Three electrons in a triple well, in one dimension

Three electrons (ħ = m = 1) move in the continuum on the whole line, in the potential v(x) = −6/cosh²(x + 2.25) − 7/cosh²(x + 0.25) − 6/cosh²(x − 2.25). They have the softened Coulomb repulsion w(r) = 2/√(r² + 0.25). E is the lowest doublet, and E′ the lowest quartet.

Bounds, including those on v, orbital energies and Onsager's cost, are rounded outwards (lower ones down, upper ones up). Gaps and the percentage recovered come from the printed numbers.

Cutting the line at ±6 with Neumann conditions can only lower E, and v ≥ −0.014 outside. With one, two or three electrons out there, their repulsion dropped and the rest bounded as below, the energy is at least −10.502 − 0.014 = −10.516, −6.271 − 2 × 0.014 = −6.299 or −3 × 0.014 = −0.042. So a lower bound for |x| < 6 holds on the whole line, up to −10.516.

Inside the cuts, orbitals 1 to 4 have energies of at least −6.271, −5.260, −4.813, −3.772. Dropping w gives E ≥ −2 × 6.271 − 5.260 = −17.802.

Onsager: w is positive definite, so the three electrons with countercharges 0.8, 1 and 0.7 at −2.25, −0.25 and 2.25 have energy ≥ 0, self-terms included. In place of their repulsion, v gains 0.8w(|x + 2.25|) + w(|x + 0.25|) + 0.7w(|x − 2.25|), at a cost of ½(3 + 0.8² + 1² + 0.7²)w(0) + 0.8w(2) + 0.7w(2.5) + 0.56w(4.5) ≤ 11.833. The new levels inside the cuts give E ≥ −2 × 1.884 − 1.431 − 11.833 = −17.032, recovering 20% of w's effect (about 3.86).

A preliminary trial state gives E ≤ −13.93. Bazley's inequality w ≥ P[P(w + c)⁻¹P]⁻¹P − c holds for any projection P and shift c > 0. If P keeps the orbital products with energy under the cutoff −13.93 + 3c, all others stay at or above −13.93, and a finite matrix gives the bound. Projected singly, the pairs in the orbitals (1,1,2), even or odd under exchange, would trade means for harmonic means:
pair | number | ⟨w⟩ | 1/⟨1/(w + 0.02)⟩ − 0.02
(1,1) even | 1 | 2.670 | 2.237
(1,2) odd | 1.5 | 1.618 − 0.341 ≈ 1.277 | 1.119
(1,2) even | 0.5 | 1.618 + 0.341 ≈ 1.959 | 1.474
First order is about −17.802 + 2.670 + 1.5 × 1.277 + 0.5 × 1.959 ≈ −12.237. The cutoff −13.87 keeps 18 doublets and gives −13.983. The best trial state's main configurations in the first eight orbitals have these uncertified weights.
orbitals | energy | in that matrix's lowest state | in the best trial state
(1,2,3) | −6.271 − 5.260 − 4.813 = −16.344 | 0.4433 | 0.4612
(1,1,3) | −2 × 6.271 − 4.813 = −17.355 | 0.4111 | 0.3971
(2,2,3) | −2 × 5.260 − 4.813 = −15.333 | 0.0586 | 0.0496
(1,3,4) | −6.271 − 4.813 − 3.772 = −14.856 | 0.0395 | 0.0397
(1,1,2) | −2 × 6.271 − 5.260 = −17.802 | 0.0179 | 0.0188
(1,1,4) | −2 × 6.271 − 3.772 = −16.314 | 0.0086 | 0.0089
(1,2,4) | −6.271 − 5.260 − 3.772 = −15.303 | 0.0043 | 0.0041
all others | – | 0.0167 | 0.0206

Rayleigh–Ritz with walls at ±6 gives upper bounds, and gaps are relative to w's effect, 3.86.
c | cutoff | Neumann states | lower | upper | gap | time
0.02 | −13.87 | 18 | −13.983 | −13.909 | 1.9% | 90 ms
0.7 | −11.83 | 49 | −13.9414 | −13.9357 | 0.15% | 0.11 s
1.5 | −9.43 | 124 | −13.9391 | −13.9374 | 0.044% | 0.14 s
3 | −4.93 | 404 | −13.93831 | −13.93783 | 0.012% | 0.40 s
5 | 1.07 | 1102 | −13.93807 | −13.93793 | 0.0036% | 1.7 s
At the fixed cutoff −4.93, c = 0.15 gives −13.93897, c = 1.5 gives −13.93851, c = 3 gives −13.93831 and c = 3.3 gives only the omitted states' −4.93 − 3 × 3.3 = −14.83. Altogether −13.93807 ≤ E ≤ −13.93793.

The same method encloses the other state.
state | bound without w (inside the cuts) | main orbitals and weight | lower | upper | minus E
lowest quartet | −16.344 | (1,2,3), 94% | −13.796319 | −13.796268 | [0.141611, 0.141802]

Other repulsions give:
w | E | E′ − E
0.2/√(r² + 0.25) | [−17.25029, −17.25018] | [1.17534, 1.17547]
0.5/√(r² + 0.25) | [−16.4571, −16.4552] | [0.77470, 0.77666]
1/√(r² + 0.25) | [−15.4276, −15.4260] | [0.38786, 0.38958]
3/√(r² + 0.25) | [−12.66266, −12.66256] | [0.06420, 0.06442]